The saturation field of the spin-2 XX chain with single-ion anisotropy

Each site n ∈ ℤ has a spin Sₙ of length 2 (ħ = 1), and

H = H₀ − h Sᶻ_total, with H₀ = Σₙ [SˣₙSˣₙ₊₁ + SʸₙSʸₙ₊₁ + 2 (Sᶻₙ)²].

Bracket h_sat, the least h at which the polarized state is a ground state.

Upper bounds are rounded up, after adding a tiny safety margin.

The polarized state has ⟨H₀⟩ = 8 per site. A magnon (one spin lowered by a step) of momentum k costs h + T(k), with T(k) = −6 + 4 cos k.

With u = cos k, h + T = h + 4u − 6. This is h − 2 at k = 0 and h − 10 at k = π. Over all k, the largest root in h occurs at k = π. Below it a magnon lowers the energy, so h_sat ≥ h₁ = 10, where h + T = 4(u + 1).

For each spin let ν = s − Sᶻ and β = S⁺/√(2s). Then, summing the quadratic form over sites, H = const + β†(h + T)β + V, with

V = Σₙ (h + 2) νₙ(νₙ − 1)/4.

At h = 10, with |A|² = A†A, β†(h + T)β = Σₙ [(1/2) |S⁺ₙ + S⁺ₙ₊₁|²]. Every part is nonnegative at h₁, so h_sat = h₁ exactly.

For comparison, H is the sum of the translates of

K = Sˣ₁Sˣ₂ + Sʸ₁Sʸ₂ + (Sᶻ₁)² + (Sᶻ₂)² − h[(1/2) (Sᶻ₁ + Sᶻ₂)],

whose polarized state lies below all its states with 1, 2, 3 and 4 magnons beyond h ≈ 10.00000, 8.606, 7.181 and 5.748 respectively (no larger number needs more than the highest of these), so h_sat ≤ 10.00001.

With coupling g on (Sᶻₙ)², the cluster S₁S₂S₃ confirms each h₁ as h_sat to 0.00001:

g | h₁ | reached at
0.5 | 5.5 | k = π
1 | 7 | k = π
3 | 13 | k = π
4 | 16 | k = π
6 | 22 | k = π